# Onsager's bound, improved by the squares of the random-phase approximation: 5 electrons in 5 orbitals of the vinoxy radical with its C2–O bond stretched to 2.70 Å

The vinoxy radical (C₂H₃O, SMILES [CH2]C=O, with its heavy atoms numbered from the left), with its C2–O bond stretched from 1.23 to 2.70 Å. Bond lengths in Å: C1–C2 1.41. We keep 5 electrons in 5 localized ROHF/6-31G orbitals of the doublet, and freeze the other 18. Filled in the mean field: 1 = σ(C2–O), 2 = π(C1–C2). Half filled: 3 = p(O). Empty: 4 = π*(C1–C2), 5 = σ*(C2–O). The exchange integrals (pq|pq) listed below are rounded up, to keep the repulsion positive.

H = Σ h_pq E_pq + ½ Σ (pq|rs) (E_pq E_rs − δ_qr E_ps), where E_pq = a†_p↑ a_q↑ + a†_p↓ a_q↓. It is defined by these rounded integrals, in millihartree, with h_pq = h_qp and (pq|rs) = (qp|rs) = (rs|pq). Any others are zero.
h11 = −1864, h22 = −1517, h33 = −1937, h44 = −1271, h55 = −1678, h15 = 108, h23 = −10, h24 = 138, h34 = −8
(11|11) = 490, (11|22) = 246, (11|33) = 528, (11|44) = 249, (11|55) = 430, (22|22) = 443, (22|33) = 165, (22|44) = 457, (22|55) = 353, (33|33) = 813, (33|44) = 165, (33|55) = 383, (44|44) = 492, (44|55) = 363, (55|55) = 505
(12|12) = 7, (13|13) = 25, (14|14) = 8, (15|15) = 183, (23|23) = 1, (24|24) = 146, (25|25) = 13, (34|34) = 1, (35|35) = 14, (45|45) = 15
(11|15) = −96, (11|23) = 4, (11|24) = −54, (11|34) = 5, (22|15) = 104, (22|23) = −5, (22|24) = −10, (22|34) = −3, (33|15) = −220, (33|23) = 8, (33|24) = −25, (33|34) = 11, (44|15) = 109, (44|23) = −5, (44|24) = 7, (44|34) = −3, (55|15) = 45, (55|23) = 1, (55|24) = −97, (55|34) = 3
(12|13) = 1, (12|14) = −6, (12|25) = 8, (12|45) = −9, (13|14) = −1, (13|25) = 1, (13|35) = −18, (13|45) = −1, (14|25) = −8, (14|45) = 9, (15|23) = −4, (15|24) = −42, (15|34) = −4, (23|24) = −2, (24|34) = −3, (25|45) = −12

Proved bounds are rounded outwards, the gaps between them come from the printed numbers, and a number after “at most” is rounded up. Means, estimates and other approximate numbers below are rounded one at a time, so a list of them can miss its exact total in the last digit, and one that shows as zero may just be small. The bounds and gains that are used to compare choices come from unrounded coefficients, so a proof with rounded ones can differ from them. Choices that are combined are tuned again together, so their gains do not simply add.

The aim is to bound the lowest energy E of 5 electrons from below, by writing H as nonnegative operators plus a one-electron operator. Write E12 for E_pq with p = 1 and q = 2, n1 = E11, T12 = E12 + E21 and |A|² = A†A.

## The repulsion as a sum of squares

Measure the densities from their mean-field values: δn1 = n1 − 2, δn2 = n2 − 2, δn3 = n3 − 1, δn4 = n4 and δn5 = n5. Let X_pq be δn_p for p = q and T_pq for p < q, and W = ½ Σ (pq|rs) X_pq X_rs, summed over p ≤ q and r ≤ s. Then H − W = Σ h_pq E_pq + J − S. Here J is the mean field's Hartree potential less its Hartree energy, and S = ½ Σ (pr|rq) E_pq is the self-interaction:
J = −4642.5 + 2000 n1 + 1543 n2 + 2199 n3 + 1577 n4 + 1949 n5 − 204 T15 + 6 T23 − 153 T24 + 15 T34
S = 356.5 n1 + 305 n2 + 427 n3 + 331 n4 + 365 n5 − 26 T15 + 0.5 T23 − 10.5 T24 + 2.5 T34

Completing the square in each X in turn (a Cholesky factorization) writes W as a sum of squares of Hermitian operators, whose weights are all positive: δn1 245, δn2 160, δn3 106, δn4 10, δn5 31, T12 3.5, T13 12, T14 1.4, T15 13, T23 0.40, T24 37, T25 1.7, T34 0.31, T35 0.48, T45 1.2. Dropping W, as Onsager did, leaves
H ≥ −4642.5 − 220.5 n1 − 279 n2 − 165 n3 − 25 n4 − 94 n5 − 70 T15 − 4.5 T23 − 4.5 T24 + 4.5 T34
A one-electron operator is least when the lowest eigenvectors of its matrix are filled with two electrons each. Its eigenvalues, rounded down, are −279.3, −251.6, −165, −63 and −24.8, so E ≥ −4642.5 − 2·279.3 − 2·251.6 − 165 = −5869.3. Here and below, weights and slacks are shown rounded, but the weights' signs and the bounds on the eigenvalues were checked in exact arithmetic.

## A trial state

H is small enough to diagonalize numerically, so we use the ground state and its energy to choose a short trial state, allowing up to seven configurations and 26 determinants in all. For an upper bound, mix these configurations, where |↑2↑0↓⟩ means a†_1↑ a†_2↑ a†_2↓ a†_3↑ a†_5↓ acting on the vacuum, and so on:
φ1 = |22↑00⟩
φ2 = |02↑02⟩
φ3 = |20↑20⟩
φ4 = |↑2↑0↓⟩ − |↑2↓0↑⟩
φ5 = |00↑22⟩
φ6 = |↑↑↓↑↓⟩ − |↑↑↓↓↑⟩ − 2|↑↓↑↑↓⟩ + 2|↑↓↑↓↑⟩ + |↓↑↑↑↓⟩ − |↓↑↑↓↑⟩
φ7 = |↑0↑2↓⟩ − |↑0↓2↑⟩
The determinant |22↑00⟩ has the energy −2·1864 − 2·1517 − 1937 + 490 + 443 + 4·246 + 2·528 + 2·165 − 2·7 − 25 − 1 = −5436. By the Slater–Condon rules, the lower triangle of ⟨φi|H + 5436|φj⟩ is
φ1: 0
φ2: 183, 524
φ3: 146, 0, 551
φ4: 26, −169, 0, 248
φ5: 0, 146, 183, 0, 1101
φ6: −150, −72, −72, 162, −150, 3834
φ7: 0, 0, 17, 292, −178, 21, 1376
Take ψ = 100 φ1 − 37 φ2 − 24 φ3 − 23 φ4 + 9 φ5 + 3 φ6 + 5 φ7. Then ⟨ψ|H + 5436|ψ⟩ = −1495253 and ⟨ψ|ψ⟩ = 13242, so E ≤ −5436 − 1495253/13242 ≤ −5548.9.

## Where the slack is

Dropping W treats every X as if it could stay at zero. But in |22↑00⟩ a transition density T_ia, from an orbital i to an emptier orbital a, has ⟨T_ia²⟩ = n_i − n_a, so the loss should be near ½ Σ (n_i − n_a)(ia|ia) = 0.5·25 + 8 + 183 + 0.5·1 + 146 + 13 + 0.5·1 + 0.5·14 = 370.5. The bounds are in fact about 320.4 apart, of which ⟨W⟩ in ψ is 205.3, and 115.1 is the one-electron operator's mean in ψ above its minimum.

## Squares that nearly vanish on the ground state

The de-excitation E_ia gives zero on the mean-field state, so a square built around it wastes little. With a little T_ia added, w E_ia + c T_ia = (w + c) E_ia + c E_ai has the form of an annihilation operator of the random-phase approximation. For any C = Σ c_pq X_pq and w > 0,
|w E_ia + C|²/w = w E_ai E_ia + ½ (T_ia C + C T_ia) + C²/w + ½ [E_ai − E_ia, C].
The two middle terms come out of W. The commutator is a one-electron operator, by [E_pq, E_rs] = δ_qr E_ps − δ_ps E_rq. The first term has to be paid for by the gap between the two orbitals' levels, which are the coefficients of n_i and n_a in the bound on H above. The operator E_ai E_ia is at most 2, and vanishes if a is empty or i is full, so for any split w = u + v with u, v ≥ 0,
2u (2 − n_i) + 2v n_a − w E_ai E_ia ≥ 0.
Subtracting this from H raises level i by 2u and lowers level a by 2v. For an estimate take C = c T_ia alone. It uses up the term ½ K T_ia² of W, where K = (ia|ia), when c + c²/w = K/2, and its commutator c (n_a − n_i) then gains c for each electron that i has more than a. The levels meet when 2w + 2c reaches their gap Δ, which gives c = KΔ/(2K + 2Δ).

| excitation i → a | K | Δ | c | w | estimated gain |
| --- | --- | --- | --- | --- | --- |
| 1 → 3 | 25 | 55.5 | 9 | 19 | 9 |
| 1 → 4 | 8 | 195.5 | 4 | 94 | 8 |
| 1 → 5 | 183 | 126.5 | 37.4 | 26 | 75 |
| 2 → 3 | 1 | 114 | 0 | 57 | 0 |
| 2 → 4 | 146 | 254 | 46.4 | 81 | 93 |
| 2 → 5 | 13 | 185 | 6.1 | 86 | 12 |
| 3 → 4 | 1 | 140 | 0 | 70 | 0 |
| 3 → 5 | 14 | 71 | 6 | 30 | 6 |

Excitations that share an orbital have to share its distance from the Fermi level, so begin with the best set that share none, leaving out any that gains under a tenth as much as the largest. That is 1 → 5 and 2 → 4, for an estimated gain of 168. Once T_ia² is used up, W can stay positive only if its other terms with T_ia go too. So each further X_pq enters C with about (ia|pq)/(1 + 2c/w), less whatever any other squares already take of that coupling. Since all the levels have to fit around one Fermi level, we take w and its split into u and v from a numerical optimization of every coefficient, and then tune them to suit this rule for C.

For 1 → 5 take u = 8 and v = 7:
32 − 16 n1 + 14 n5 − 15 E51E15 ≥ 0
|15 E15 + C15|²/15 ≥ 0, with C15 = 29.8 T15 − 21.2 δn1 + 20.8 δn2 − 45.5 δn3 + 22.4 δn4 + 6 δn5 − 0.9 T23 − 2.7 T24 − 0.9 T34
½ [E51 − E15, C15] = −29.8 n1 + 29.8 n5 − 13.6 T15

For 2 → 4 take u = 29 and v = 42:
116 − 58 n2 + 84 n4 − 71 E42E24 ≥ 0
|71 E24 + C24|²/71 ≥ 0, with C24 = 44.5 T24 − 27.3 δn1 − 1.1 δn2 − 18.3 δn3 + 6.7 δn4 − 42.1 δn5 − 12.7 T15 − T23 − 1.5 T34
½ [E42 − E24, C24] = −44.5 n2 + 44.5 n4 + 0.75 T23 − 3.9 T24 − 0.5 T34

Subtract all these nonnegative operators from H. An exact Cholesky factorization confirms that what remains of W is still a sum of squares. Its terms in the T_ia² are roughly
13 T13² + 4.0 T14² + 0.23 T15² + 0.43 T23² + 0.12 T24² + 6.5 T25² + 0.41 T34² + 7.0 T35²
Dropping it leaves
H ≥ −4790.5 − 174.7 n1 − 176.5 n2 − 165 n3 − 153.5 n4 − 137.8 n5 − 56.4 T15 − 5.25 T23 − 0.6 T24 + 5 T34
Its eigenvalues, rounded down, are −215.6, −178.7, −165.1, −151.4 and −97, so E ≥ −4790.5 − 2·215.6 − 2·178.7 − 165.1 = −5744.2.

The lower bound is at most 195.3 below the upper bound. Evaluating each nonnegative part in ψ shows where that slack lies.

| part | slack |
| --- | --- |
| the bound on E51E15 | 5.4 |
| the square for 1 → 5 | 47.7 |
| the bound on E42E24 | 8.5 |
| the square for 2 → 4 | 9.0 |
| what remains of W | 37.4 |
| the one-electron part | 87.4 |
| rounding of the total and of the rows above | −0.1 |

## What to add next

- A square for another excitation takes its exchange integral out of W, but competes for the same gaps.
- The bound on E_ai E_ia is loose when both electrons have moved from i to a. Squares of pair operators can put that slack to use. A plain square leaves a loss of K − 2c = K²/(K + Δ), which is roughly twice the pair's true correlation energy, so they should win back about half of that.
- Any sum q of the δn is an integer, so q(q + 1) ≥ 0 and q(q − 1) ≥ 0. Subtracting a multiple of the first spends some of W to lower those orbitals' levels, and of the second to raise them, which can leave more room for u and v.
- A leftover term in T_ia lets the one-electron part mix i and a without paying any repulsion. Centring the squares on another density adds that density's potential, which can cancel the term.

With every coefficient optimized numerically, the inequalities used so far would give about −5741.6. The table has a selection of candidates. Of the other excitations, we try only the five with the largest estimated gains. The last column is how much each candidate would add to that, optimized in the same way (computed, not proved).

| candidate | evidence | gain |
| --- | --- | --- |
| a square for 1 → 3 | what remains of W's T13² term is 12 in ψ, and level 3 is now 10 above level 1 | 0.6 |
| a square for 1 → 4 | what remains of W's T14² term is 6 in ψ, and level 4 is now 21 above level 1 | 7.2 |
| a square for 2 → 5 | what remains of W's T25² term is 10 in ψ, and level 5 is now 39 above level 2 | 1.2 |
| a square for 3 → 4 | what remains of W's T34² term is 0 in ψ, and level 4 is now 12 above level 3 | 3.4 |
| a square for 3 → 5 | what remains of W's T35² term is 9 in ψ, and level 5 is now 27 above level 3 | 3.3 |
| pair squares for 1 → 5 | ½ K²/(K + Δ) ≈ 54.1 | 16.8 |
| pair squares for 2 → 4 | ½ K²/(K + Δ) ≈ 26.6 | 13.8 |
| a downward shift of levels 1 and 5 | now at −175 and −138 | 0.0 |
| an upward shift of levels 2 and 4 | now at −177 and −154 | 0.0 |
| a downward shift of level 3 | now at −165 | 0.0 |
| an upward shift of level 3 | now at −165 | 0.0 |
| new centres | T15 has the coefficient −56, and level 5 is now 37 above level 1 | 99.2 |

Go through the best candidates in order of gain, keeping each that still adds enough to those already kept, up to three now and two more in a second and last round. What counts as enough is set afresh in each round, from its best gain and the distance to the upper bound. Take new centres, for a bound of about −5642.4.

After that the others would add: a square for 1 → 3, 1.2; a square for 1 → 4, 3.4; a square for 2 → 5, 3.2; a square for 3 → 4, 2.8; a square for 3 → 5, 2.6; pair squares for 1 → 5, 14.9; pair squares for 2 → 4, 13.2; a downward shift of levels 1 and 5, 0.1; an upward shift of levels 2 and 4, 0.0; a downward shift of level 3, 0.0; an upward shift of level 3, 1.4.

Take pair squares for 1 → 5 and pair squares for 2 → 4 as well, for a bound of about −5614.1.

## The improved proof

Start again from Onsager's form of H, with new weights and with operators D in place of the C. The weights are found as before, and the D follow the same rule as the C. With that rule and the rounding, the proof can fall short of the optimized bound.

With the pair operator P_p = a_p↓ a_p↑, the bound on E_ai E_ia still holds after subtracting 2u |P_i†|² + 2v |P_a|². Put in their place 2u |P_i† + t P_a†|² + 2v |P_a + t P_i|², which nearly vanish if −t is near the amplitude for moving the pair from i to a. Since 2 (P_a†P_i + P_i†P_a) = T_ia² − 2 E_ai E_ia + n_a − n_i, 2|P_i|² ≤ n_i and 2|P_a†|² ≤ 2 − n_a, that gives
2u (2 − n_i) + 2v n_a + ½ s (T_ia² + n_a − n_i) + u t² (2 − n_a) + v t² n_i − w E_ai E_ia ≥ 0,
where s = 2 (u + v) t and w = u + v + s. We round u t² and v t² up.

For 1 → 5 take u = 0, v = 30 and s = 27, so that t ≈ 0.45:
−7.4 n1 + 73.5 n5 + 13.5 T15² − 57 E51E15 ≥ 0
|57 E15 + D15|²/57 ≥ 0, with D15 = 42.9 T15 − 42 δn1 + 41 δn2 − 90 δn3 + 44 δn4 + 12 δn5 − 2 T23 − 7.4 T24 − 2 T34
½ [E51 − E15, D15] = −42.9 n1 + 42.9 n5 − 27 T15

For 2 → 4 take u = 0, v = 65 and s = 35, so that t ≈ 0.27:
−12.7 n2 + 147.5 n4 + 17.5 T24² − 100 E42E24 ≥ 0
|100 E24 + D24|²/100 ≥ 0, with D24 = 38.7 T24 − 36 δn1 − 27 δn3 + 10 δn4 − 53 δn5 − 13 T15 − T23 − 2 T34
½ [E42 − E24, D24] = −38.7 n2 + 38.7 n4 + T23 − 5 T24 − 0.5 T34

To recentre, replace each X by X − x in the D and in what remains of W, and each E_ia in its square by E_ia − x_ia/2. These squares stay nonnegative, and the commutators don't change. The x are tuned numerically along with the weights, and x_ia tends to have the opposite sign to the leftover coefficient of T_ia:
−0.4 for δn1, −0.2 for δn2, 0.14 for δn3, 0.14 for δn4, 0.34 for δn5, 0.16 for T15, 0.7 for T23, 0.1 for T24, −0.74 for T34
The old squares minus the new ones is linear in the X, and joins the one-electron part. It is Σ (pq|rs) x_pq (X_rs − ½ x_rs) + ½ Σ (w − 2s) x_ia (T_ia − ½ x_ia). That comes to
−37.1826 − 11.88 n1 + 34.46 n2 − 17.3 n3 + 41.26 n4 + 29.52 n5 + 42.84 T15 + 0.02 T23 − 1.7 T24 − 0.94 T34

Subtract all these nonnegative operators from H. An exact Cholesky factorization confirms that what remains of W is still a sum of squares. Its terms in the T_ia² are roughly
13 T13² + 4.0 T14² + 1.1 T15² + 0.42 T23² + 0.86 T24² + 6.5 T25² + 0.39 T34² + 7.0 T35²
Dropping it leaves
H ≥ −4679.6826 − 182.08 n1 − 193.14 n2 − 182.3 n3 − 169.94 n4 − 180.88 n5 − 0.16 T15 − 5.48 T23 − 1.2 T24 + 4.06 T34
Its eigenvalues, rounded down, are −195.5, −182.2, −181.6, −180.9 and −168.5, so E ≥ −4679.6826 − 2·195.5 − 2·182.2 − 181.6 = −5616.6826.

The lower bound is at most 67.8 below the upper bound. Evaluating each nonnegative part in ψ shows where that slack lies.

| part | slack |
| --- | --- |
| the bound on E51E15 | 5.0 |
| the square for 1 → 5 | 13.9 |
| the bound on E42E24 | 1.1 |
| the square for 2 → 4 | 2.1 |
| what remains of W | 38.4 |
| the one-electron part | 7.2 |
| rounding of the total and of the rows above | 0.1 |

## Result

So, rounding outwards, −5616.7 ≤ E ≤ −5548.9 is proved for this Hamiltonian. The window is 67.8 millihartree wide, against the 112.9 by which the upper bound lies below the mean-field determinant. Diagonalizing in floating point gives E ≈ −5551.2, which isn't part of the proof.

# The same method for 5 electrons in 5 orbitals of the vinoxy radical with its C2–O bond stretched to 1.65 Å

The vinoxy radical (C₂H₃O, SMILES [CH2]C=O, with its heavy atoms numbered from the left), with its C2–O bond stretched from 1.23 to 1.65 Å. Bond lengths in Å: C1–C2 1.41. We keep 5 electrons in 5 localized ROHF/6-31G orbitals of the doublet, and freeze the other 18. Filled in the mean field: 1 = σ(C2–O), 2 = π(C1–C2). Half filled: 3 = p(O). Empty: 4 = π*(C1–C2), 5 = σ*(C2–O). The exchange integrals (pq|pq) listed below are rounded up, to keep the repulsion positive.

H = Σ h_pq E_pq + ½ Σ (pq|rs) (E_pq E_rs − δ_qr E_ps), where E_pq = a†_p↑ a_q↑ + a†_p↓ a_q↓. It is defined by these rounded integrals, in millihartree, with h_pq = h_qp and (pq|rs) = (qp|rs) = (rs|pq). Any others are zero.
h11 = −2647, h22 = −1742, h33 = −2237, h44 = −1484, h55 = −1967, h15 = 114, h23 = −143, h24 = 228, h34 = −71
(11|11) = 681, (11|22) = 334, (11|33) = 588, (11|44) = 340, (11|55) = 617, (22|22) = 432, (22|33) = 256, (22|44) = 450, (22|55) = 375, (33|33) = 779, (33|44) = 255, (33|55) = 520, (44|44) = 491, (44|55) = 389, (55|55) = 624
(12|12) = 14, (13|13) = 37, (14|14) = 13, (15|15) = 187, (23|23) = 20, (24|24) = 139, (25|25) = 15, (34|34) = 15, (35|35) = 23, (45|45) = 19
(11|15) = −78, (11|23) = 51, (11|24) = −89, (11|34) = 40, (22|15) = 75, (22|23) = −28, (22|24) = −16, (22|34) = −15, (33|15) = −187, (33|23) = 81, (33|24) = −38, (33|34) = 68, (44|15) = 85, (44|23) = −33, (44|24) = −1, (44|34) = −20, (55|15) = −9, (55|23) = 32, (55|24) = −107, (55|34) = 34
(12|13) = 11, (12|14) = −11, (12|25) = 12, (12|35) = −5, (12|45) = −14, (13|14) = −2, (13|35) = −26, (13|45) = −8, (14|25) = −12, (14|35) = −1, (14|45) = 14, (15|23) = −35, (15|24) = −41, (15|34) = −25, (23|24) = −17, (23|34) = 14, (24|34) = −25, (25|35) = 2, (25|45) = −15, (35|45) = 4

The aim is to bound the lowest energy E of 5 electrons from below, by writing H as nonnegative operators plus a one-electron operator.

## The repulsion as a sum of squares

Measure the densities from their mean-field values: δn1 = n1 − 2, δn2 = n2 − 2, δn3 = n3 − 1, δn4 = n4 and δn5 = n5. Then H − W = Σ h_pq E_pq + J − S.
J = −5639.5 + 2618 n1 + 1788 n2 + 2467 n3 + 1835 n4 + 2504 n5 − 193 T15 + 127 T23 − 248 T24 + 118 T34
S = 466 n1 + 310 n2 + 437 n3 + 338.5 n4 + 434 n5 − 43.5 T15 + 20.5 T23 − 14.5 T24 + 16.5 T34

Completing the square in each X in turn (a Cholesky factorization) writes W as a sum of squares of Hermitian operators, whose weights are all positive: δn1 341, δn2 134, δn3 134, δn4 11, δn5 22, T12 7.0, T13 14, T14 1.4, T15 35, T23 0.83, T24 25, T25 0.77, T34 0.33, T35 1.7, T45 0.45. Dropping W, as Onsager did, leaves
H ≥ −5639.5 − 495 n1 − 264 n2 − 207 n3 + 12.5 n4 + 103 n5 − 35.5 T15 − 36.5 T23 − 5.5 T24 + 30.5 T34
Its eigenvalues, rounded down, are −497.2, −282.1, −193.5, 17 and 105.1, so E ≥ −5639.5 − 2·497.2 − 2·282.1 − 193.5 = −7391.6.

## A trial state

H is small enough to diagonalize numerically, so we use the ground state and its energy to choose a short trial state, allowing up to seven configurations and 26 determinants in all. For an upper bound, mix these configurations, where |↑2↑0↓⟩ means a†_1↑ a†_2↑ a†_2↓ a†_3↑ a†_5↓ acting on the vacuum, and so on:
φ1 = |22↑00⟩
φ2 = |20↑20⟩
φ3 = |02↑02⟩
φ4 = |↑↓↑↑↓⟩ − |↑↓↑↓↑⟩ − |↓↑↑↑↓⟩ + |↓↑↑↓↑⟩
φ5 = |↑2↑0↓⟩ − |↑2↓0↑⟩
φ6 = |2↑020⟩
φ7 = |00↑22⟩
The determinant |22↑00⟩ has the energy −2·2647 − 2·1742 − 2237 + 681 + 432 + 4·334 + 2·588 + 2·256 − 2·14 − 37 − 20 = −6963. By the Slater–Condon rules, the lower triangle of ⟨φi|H + 6963|φj⟩ is
φ1: 0
φ2: 139, 604
φ3: 187, 0, 1343
φ4: 106, 26, 26, 3274
φ5: 39, 0, −108, −43, 1154
φ6: 25, −93, 0, −9, 0, 880
φ7: 0, 187, 139, 106, 0, 0, 1969
Take ψ = 100 φ1 − 22 φ2 − 14 φ3 − 3 φ4 − 4 φ5 − 5 φ6 + 3 φ7. Then ⟨ψ|H + 6963|ψ⟩ = −678295 and ⟨ψ|ψ⟩ = 10782, so E ≤ −6963 − 678295/10782 ≤ −7025.9.

## Where the slack is

Dropping W treats every X as if it could stay at zero. But in |22↑00⟩ a transition density T_ia, from an orbital i to an emptier orbital a, has ⟨T_ia²⟩ = n_i − n_a, so the loss should be near ½ Σ (n_i − n_a)(ia|ia) = 0.5·37 + 13 + 187 + 0.5·20 + 139 + 15 + 0.5·15 + 0.5·23 = 401.5. The bounds are in fact about 365.7 apart, of which ⟨W⟩ in ψ is 287.7, and 77.9 is the one-electron operator's mean in ψ above its minimum. Rounding accounts for the remaining 0.1.

## Squares that nearly vanish on the ground state

| excitation i → a | K | Δ | c | w | estimated gain |
| --- | --- | --- | --- | --- | --- |
| 1 → 3 | 37 | 288 | 16 | 128 | 16 |
| 1 → 4 | 13 | 507.5 | 6.3 | 247 | 13 |
| 1 → 5 | 187 | 598 | 71 | 228 | 142 |
| 2 → 3 | 20 | 57 | 7.4 | 21 | 7 |
| 2 → 4 | 139 | 276.5 | 46 | 92 | 92 |
| 2 → 5 | 15 | 367 | 7.2 | 176 | 14 |
| 3 → 4 | 15 | 219.5 | 7 | 103 | 7 |
| 3 → 5 | 23 | 310 | 11 | 144 | 11 |

Excitations that share an orbital have to share its distance from the Fermi level, so begin with the best set that share none, leaving out any that gains under a tenth as much as the largest. That is 1 → 5 and 2 → 4, for an estimated gain of 234. Once T_ia² is used up, W can stay positive only if its other terms with T_ia go too. So each further X_pq enters C with about (ia|pq)/(1 + 2c/w), less whatever any other squares already take of that coupling.

For 1 → 5 take u = 100 and v = 96:
400 − 200 n1 + 192 n5 − 196 E51E15 ≥ 0
|196 E15 + C15|²/196 ≥ 0, with C15 = 68.6 T15 − 50 δn1 + 44 δn2 − 112 δn3 + 50 δn4 − 10 δn5 − 21 T23 − 17.8 T24 − 16 T34
½ [E51 − E15, C15] = −68.6 n1 + 68.6 n5 − 20 T15

For 2 → 4 take u = 0 and v = 44:
88 n4 − 44 E42E24 ≥ 0
|44 E24 + C24|²/44 ≥ 0, with C24 = 36.7 T24 − 37 δn1 − 3 δn2 − 22 δn3 + 3 δn4 − 41 δn5 − 4 T15 − 8 T23 − 10 T34
½ [E42 − E24, C24] = −36.7 n2 + 36.7 n4 + 5 T23 − 3 T24 − 4 T34

Subtract all these nonnegative operators from H. An exact Cholesky factorization confirms that what remains of W is still a sum of squares. Its terms in the T_ia² are roughly
19 T13² + 6.5 T14² + 0.53 T15² + 6.3 T23² + 0.57 T24² + 7.5 T25² + 3.9 T34² + 12 T35²
Dropping it leaves
H ≥ −6039.5 − 226.4 n1 − 227.3 n2 − 207 n3 − 112.2 n4 − 157.6 n5 − 15.5 T15 − 41.5 T23 − 2.5 T24 + 34.5 T34
Its eigenvalues, rounded down, are −262.6, −229.8, −185.1, −154.3 and −99, so E ≥ −6039.5 − 2·262.6 − 2·229.8 − 185.1 = −7209.4.

The lower bound is at most 183.5 below the upper bound.

| part | slack |
| --- | --- |
| the bound on E51E15 | 9.3 |
| the square for 1 → 5 | 15.4 |
| the bound on E42E24 | 4.6 |
| the square for 2 → 4 | 17.7 |
| what remains of W | 68.4 |
| the one-electron part | 68.1 |

## What to add next

With every coefficient optimized numerically, the inequalities used so far would give about −7206.0. The table has a selection of candidates. Of the other excitations, we try only the five with the largest estimated gains. The last column is how much each candidate would add to that, optimized in the same way (computed, not proved).

| candidate | evidence | gain |
| --- | --- | --- |
| a square for 1 → 3 | what remains of W's T13² term is 19 in ψ, and level 3 is now 19 above level 1 | 2.8 |
| a square for 1 → 4 | what remains of W's T14² term is 12 in ψ, and level 4 is now 114 above level 1 | 10.0 |
| a square for 2 → 3 | what remains of W's T23² term is 6 in ψ, and level 3 is now 20 above level 2 | 12.7 |
| a square for 2 → 5 | what remains of W's T25² term is 14 in ψ, and level 5 is now 70 above level 2 | 5.5 |
| a square for 3 → 5 | what remains of W's T35² term is 12 in ψ, and level 5 is now 49 above level 3 | 14.7 |
| pair squares for 1 → 5 | ½ K²/(K + Δ) ≈ 22.3 | 19.5 |
| pair squares for 2 → 4 | ½ K²/(K + Δ) ≈ 23.3 | 8.8 |
| a downward shift of levels 1 and 5 | now at −226 and −158 | 0.0 |
| an upward shift of levels 1 and 5 | now at −226 and −158 | 0.0 |
| a downward shift of level 3 | now at −207 | 0.0 |
| an upward shift of level 3 | now at −207 | 3.3 |
| new centres | T23 has the coefficient −42, and level 3 is now 20 above level 2 | 17.2 |

Take pair squares for 1 → 5, new centres and a square for 3 → 5, for a bound of about −7163.7.

After that the others would add: a square for 1 → 3, 3.9; a square for 1 → 4, 5.5; a square for 2 → 3, 20.5; a square for 2 → 5, 4.6; pair squares for 2 → 4, 10.4; a downward shift of levels 1 and 5, 0.0; an upward shift of levels 1 and 5, 0.0; a downward shift of level 3, 0.0; an upward shift of level 3, 0.4.

Take a square for 2 → 3 as well, for a bound of about −7143.2.

## The improved proof

Start again from Onsager's form of H, with new weights and with operators D in place of the C.

For 1 → 5 take u = 97, v = 94 and s = 62, so that t ≈ 0.16:
393.2 − 222.5 n1 + 216.4 n5 + 31 T15² − 253 E51E15 ≥ 0
|253 E15 + D15|²/253 ≥ 0, with D15 = 51.5 T15 − 59 δn1 + 52 δn2 − 133 δn3 + 60 δn4 − 11 δn5 − 24.8 T23 − 22.2 T24 − 19 T34
½ [E51 − E15, D15] = −51.5 n1 + 51.5 n5 − 24 T15

For 2 → 4 take u = 0 and v = 41:
82 n4 − 41 E42E24 ≥ 0
|41 E24 + D24|²/41 ≥ 0, with D24 = 35.9 T24 − 35 δn1 − 3 δn2 − 20 δn3 + 3 δn4 − 39 δn5 − 3.6 T15 − 7 T23 − 10 T34
½ [E42 − E24, D24] = −35.9 n2 + 35.9 n4 + 5 T23 − 3 T24 − 3.5 T34

For 3 → 5 take u = 0 and v = 22:
44 n5 − 22 E53E35 ≥ 0
|22 E35 + D35|²/22 ≥ 0, with D35 = 8.2 T35 − 3 T12 − 15 T13 − T14 + T25 + 2 T45
½ [E53 − E35, D35] = −8.2 n3 + 8.2 n5 − 7.5 T15 − 0.5 T23 − T34

For 2 → 3 take u = 16 and v = 0:
64 − 32 n2 − 16 E32E23 ≥ 0
|16 E23 + D23|²/16 ≥ 0, with D23 = 4.7 T23 + 17 δn1 − 12 δn2 + 30 δn3 − 13 δn4 + 10 δn5 − 0.8 T15 − 1.4 T24 + 4 T34
½ [E32 − E23, D23] = −4.7 n2 + 4.7 n3 − 21 T23 − 2 T24 − 0.7 T34

To recentre, replace each X by X − x in the D and in what remains of W, and each E_ia in its square by E_ia − x_ia/2. The x are tuned numerically along with the weights, and x_ia tends to have the opposite sign to the leftover coefficient of T_ia:
−0.06 for δn1, −0.28 for δn2, 0.08 for δn3, 0.18 for δn4, 0.12 for δn5, 0.06 for T15, 0.54 for T23, −0.08 for T24, −0.86 for T34
The old squares minus the new ones is linear in the X, and joins the one-electron part. It is Σ (pq|rs) x_pq (X_rs − ½ x_rs) + ½ Σ (w − 2s) x_ia (T_ia − ½ x_ia). That comes to
−150.8473 + 43.48 n1 + 9.04 n2 + 40.74 n3 + 13.62 n4 + 40.54 n5 + 3.91 T15 + 11.5 T23 − 9.14 T24 + 2.88 T34

Subtract all these nonnegative operators from H. An exact Cholesky factorization confirms that what remains of W is still a sum of squares. Its terms in the T_ia² are roughly
8.3 T13² + 6.5 T14² + 0.16 T15² + 0.29 T23² + 0.095 T24² + 7.5 T25² + 2.6 T34² + 0.24 T35²
Dropping it leaves
H ≥ −6247.5473 − 177.52 n1 − 182.36 n2 − 162.76 n3 − 91.78 n4 − 176.56 n5 − 0.09 T15 − 8.5 T23 − 9.64 T24 + 38.58 T34
Its eigenvalues, rounded down, are −186.1, −177.6, −177.4, −176.6 and −73.5, so E ≥ −6247.5473 − 2·186.1 − 2·177.6 − 177.4 = −7152.3473.

The lower bound is at most 126.5 below the upper bound.

| part | slack |
| --- | --- |
| the bound on E51E15 | 2.2 |
| the square for 1 → 5 | 6.2 |
| the bound on E42E24 | 4.2 |
| the square for 2 → 4 | 18.9 |
| the bound on E53E35 | 1.4 |
| the square for 3 → 5 | 10.7 |
| the bound on E32E23 | 2.3 |
| the square for 2 → 3 | 6.5 |
| what remains of W | 42.9 |
| the one-electron part | 31.1 |
| rounding of the total and of the rows above | 0.1 |

## Result

So, rounding outwards, −7152.4 ≤ E ≤ −7025.9 is proved for this Hamiltonian. The window is 126.5 millihartree wide, against the 62.9 by which the upper bound lies below the mean-field determinant. Diagonalizing in floating point gives E ≈ −7033.9, which isn't part of the proof.